Building a superpotential for a Coulomb potential with a Gaussian core in two dimensions, one function at a time

In the continuum in two dimensions, H = −½∇² + V(r) in atomic units, with V(r) = −1/r + 0.5e^(−0.25r²). Bound the lowest level E with m = 0 and with |m| = 1 by factorizing H. Errors are relative to the binding energy.

Bounds are rounded outwards (lower ones down, upper ones up). Errors come from the printed numbers, unless stated otherwise.

For m = 0 and any φ(r), let A = d/dr − 1/(2r) + φ. On reduced radial functions H = ½A†A + L, where L = V + ½(φ′ + φ/r − φ²), so E ≥ inf L (Barta), as A†A ≥ 0. If the solution of Au = 0 has a finite norm and energy, it gives the upper bound ⟨L⟩. Maximizing inf L is a convex problem. Of 27 candidate terms, each step adds the one that does best and can be rounded and proved in interval arithmetic, with near ties going to the shorter formula. A few of the others, picked by rank, are compared with it, using unrounded and uncertified optima. The tables give each step's bounds, L at a few radii, and the time to round and prove the lower bound. Errors are measured from the middle of the node count's interval.

1. Alone, 1/(2 + r) leaves an error of 27%. Using a constant instead would make it 1.1 times as large, and using e^(−0.5r) instead would make it 1.1 times as large. With φ = 4.5/(2 + r), L = −1/r + 2.25/(r(2 + r)) − 12.375/(2 + r)² + 0.5e^(−0.25r²) ≥ −1.96, tightest at r ≈ 0.23. Here u = √r (2 + r)^(−9/2).
2. Adding r e^(−0.5r) removes 99% of the error. That gain would be 99.9% as large with e^(−r), 89% with a constant and under 1% with 1/√r. With φ = 4.01/(2 + r) + 0.9254r e^(−0.5r), L = −1/r + 2.005/(r(2 + r)) + 0.9254e^(−0.5r) − 0.23135r e^(−0.5r) − 10.04505/(2 + r)² − 3.710854r e^(−0.5r)/(2 + r) − 0.42818258r²e^(−r) + 0.5e^(−0.25r²) ≥ −1.5477, tightest at r ≈ 0.16 and 0.78. Here u = √r (2 + r)^(−4.01) exp(3.7016e^(−0.5r) + 1.8508r e^(−0.5r)).
3. Adding r/√(1 + r²) removes 43% of the error. That gain would be 77% as large with r e^(−5r), 36% with r e^(−0.25r²) and under 1% with 1/√r. With φ = 4/(2 + r) + 1.11r e^(−0.5r) − 0.155r/√(1 + r²), φ′ = −4/(2 + r)² + 0.555(2 − r)e^(−0.5r) − 0.155/(1 + r²)^(3/2) and L ≥ −1.5453, tightest at r ≈ 0 and 0.66.

A validated node count gives −1.542085 < E < −1.542084.
step | lower | error | upper | error | L(0.03) | L(0.17) | L(0.43) | L(0.87) | L(2) | time
1 | −1.96 | 27% | −1.492 | 3.2% | 1.11 | −1.91 | −1.79 | −1.34 | −0.81 | 10 ms
2 | −1.5477 | 0.36% | −1.54181 | 0.018% | −1.4978 | −1.5477 | −1.5454 | −1.5473 | −1.437 | 40 ms
3 | −1.5453 | 0.21% | u ∉ L² | – | −1.5448 | −1.5450 | −1.5452 | −1.5445 | −1.436 | 70 ms

Refitting without one term multiplies the final unrounded error by ∞ (1/(2 + r)), 6.2 (r e^(−0.5r)) and 1.8 (r/√(1 + r²)).

For |m| = 1, L = V + ½(φ′ + 3φ/r − φ²).

1. Alone, 1/(5 + r) leaves an error of 34%. Using 1/√r instead would make it 1.1 times as large, and using e^(−0.05r) instead would make it 1.1 times as large. With φ = 3.4/(5 + r), L = −1/r + 5.1/(r(5 + r)) − 7.48/(5 + r)² + 0.5e^(−0.25r²) ≥ −0.195, tightest at r ≈ 3.6. Here u = r^(3/2) (5 + r)^(−3.4).
2. Adding r e^(−0.5r) removes 47% of the error. That gain would be 64% as large with r e^(−0.25r²). With φ = 9/(5 + r) − r e^(−0.5r), L = −1/r + 13.5/(r(5 + r)) − 2e^(−0.5r) + 0.25r e^(−0.5r) − 45/(5 + r)² + 9r e^(−0.5r)/(5 + r) − 0.5r²e^(−r) + 0.5e^(−0.25r²) ≥ −0.172, tightest at r ≈ 3.0 and 8.7. Here u = r^(3/2) (5 + r)⁻⁹ exp(−4e^(−0.5r) − 2r e^(−0.5r)).
3. Adding r/(25 + r²) removes 82% of the error. That gain would be 99.6% as large with r e^(−r). With φ = 4.6/(5 + r) − 0.66r e^(−0.5r) + 2.42r/(25 + r²), φ′ = −4.6/(5 + r)² + 0.33(r − 2)e^(−0.5r) − 2.42(5 + r)(r − 5)/(25 + r²)² and L ≥ −0.1505, tightest at r ≈ 3.3 and 7.7.

A validated node count gives −0.145921 < E < −0.145920.
step | lower | error | upper | error | L(0.9) | L(2.6) | L(4.4) | L(6.8) | L(10) | time
1 | −0.195 | 34% | −0.114 | 22% | 0.043 | −0.164 | −0.185 | −0.137 | −0.099 | 10 ms
2 | −0.172 | 18% | −0.129 | 12% | 0.126 | −0.168 | −0.158 | −0.165 | −0.168 | 30 ms
3 | −0.1505 | 3.1% | −0.14578 | 0.096% | −0.1496 | −0.1460 | −0.1461 | −0.1492 | −0.1426 | 40 ms

At step 3 the dual optimum (uncertified), the lowest-energy distribution that these terms can't rule out, puts probabilities 0.036, 0.588 and 0.376 at r ≈ 0.863, 3.30 and 7.56. Its ⟨r⟩ ≈ 4.81 and ⟨V⟩ ≈ −0.235 compare with the true 4.69 and −0.229.

These factorizations alone put the excitation energy between 1.3913 and 1.3996.